Kerr modes with pair hopping on a single bond

The a are boson annihilation operators, with no limit on the numbers n = a†a. Enclose the lowest eigenvalue E₀ of
  (a) H = 2a₁†a₁ + 2a₂†a₂ + 4a₁†²a₁² + 2a₂†²a₂² − (3a₁ + 12a₂ + a₂†²a₁² + h.c.)
  (b) H = 2a₁†a₁ + 2a₂†a₂ + 3a₁†²a₁² + 3a₂†²a₂² − (3a₁ + 3a₂ + 2a₂†²a₁² + h.c.)
  (c) H = 2a₁†²a₁² + 2a₂†²a₂² − (3a₁ + 3a₂ + a₂†²a₁² + h.c.)
  (d) H = 6a₁†a₁ + 6a₂†a₂ + 3a₁†²a₁² + 3a₂†²a₂² − (6a₁ + 6a₂ + 2a₂†²a₁² + h.c.)

Bounds are rounded outwards (lower ones down, upper ones up). Percentages come from the rounded numbers as printed.

(a) With |A|² = A†A, put each term that changes the n's into a square:
  (1/3)|3a₁² − a₂²|² = 3a₁†²a₁² + (1/3)a₂†²a₂² − (a₂†²a₁² + h.c.)
  3|−1 + a₁|² = 3 + 3a₁†a₁ − (3a₁ + h.c.)
  2|−3 + 2a₂|² = 18 + 8a₂†a₂ − (12a₂ + h.c.)
Since a†²a² = n(n − 1), what is left is −21 and a function of each whole number n:
  n₁(n₁ − 1) − n₁ ≥ −1, at n₁ = 1
  (5/3)n₂(n₂ − 1) − 6n₂ ≥ −26/3, at n₂ = 2
The squares are nonnegative, so adding all this gives E₀ ≥ −92/3 ≥ −30.6667.

For an upper bound, take coherent states with α = (0.8, 1.4), which replace each a and a† by its α. Then ⟨H⟩ = 2·0.64 + 2·1.96 + 4·0.4096 + 2·3.8416 − 6·0.8 − 24·1.4 − 2·1.2544 = −26.3872.

Hence −30.6667 ≤ E₀ ≤ −26.3872, a gap of 16% of the trial energy's depth below the vacuum (at 0). Numerically (uncertified) E₀ ≈ −27.1874, so the lower bound has 81% of the slack.

(b) Take
  2|a₁² − a₂²|² = 2a₁†²a₁² + 2a₂†²a₂² − (2a₂†²a₁² + h.c.)
  3|−1 + a₁|² = 3 + 3a₁†a₁ − (3a₁ + h.c.)
  3|−1 + a₂|² = 3 + 3a₂†a₂ − (3a₂ + h.c.)
What is left is −6 and
  n₁(n₁ − 1) − n₁ ≥ −1, at n₁ = 1
  n₂(n₂ − 1) − n₂ ≥ −1, at n₂ = 1
So E₀ ≥ −8.

For an upper bound, take coherent states with α = (0.8, 0.8). Then ⟨H⟩ = 2·0.64 + 2·0.64 + 3·0.4096 + 3·0.4096 − 6·0.8 − 6·0.8 − 4·0.4096 = −6.2208.

Hence −8 ≤ E₀ ≤ −6.2208, a gap of 29% of the trial energy's depth below the vacuum (at 0). Numerically E₀ ≈ −6.4406, so the lower bound has 88% of the slack.

(c) Take
  |a₁² − a₂²|² = a₁†²a₁² + a₂†²a₂² − (a₂†²a₁² + h.c.)
  (1/2)|−3 + 2a₁|² = 9/2 + 2a₁†a₁ − (3a₁ + h.c.)
  (1/2)|−3 + 2a₂|² = 9/2 + 2a₂†a₂ − (3a₂ + h.c.)
What is left is −9 and
  n₁(n₁ − 1) − 2n₁ ≥ −2, at n₁ = 1
  n₂(n₂ − 1) − 2n₂ ≥ −2, at n₂ = 1
So E₀ ≥ −13.

For an upper bound, take coherent states with α = (1.2, 1.2). Then ⟨H⟩ = 2·2.0736 + 2·2.0736 − 6·1.2 − 6·1.2 − 2·2.0736 = −10.2528.

Hence −13 ≤ E₀ ≤ −10.2528, a gap of 27% of the trial energy's depth below the vacuum (at 0). Numerically E₀ ≈ −10.8399, so the lower bound has 79% of the slack.

(d) Take
  2|a₁² − a₂²|² = 2a₁†²a₁² + 2a₂†²a₂² − (2a₂†²a₁² + h.c.)
  6|−1 + a₁|² = 6 + 6a₁†a₁ − (6a₁ + h.c.)
  6|−1 + a₂|² = 6 + 6a₂†a₂ − (6a₂ + h.c.)
What is left is −12 and
  n₁(n₁ − 1) ≥ 0, at n₁ = 0
  n₂(n₂ − 1) ≥ 0, at n₂ = 0
So E₀ ≥ −12.

For an upper bound, take coherent states with α = (0.8, 0.8). Then ⟨H⟩ = 6·0.64 + 6·0.64 + 3·0.4096 + 3·0.4096 − 12·0.8 − 12·0.8 − 4·0.4096 = −10.7008.

Hence −12 ≤ E₀ ≤ −10.7008, a gap of 12% of the trial energy's depth below the vacuum (at 0). Numerically E₀ ≈ −10.7877, so the lower bound has 93% of the slack.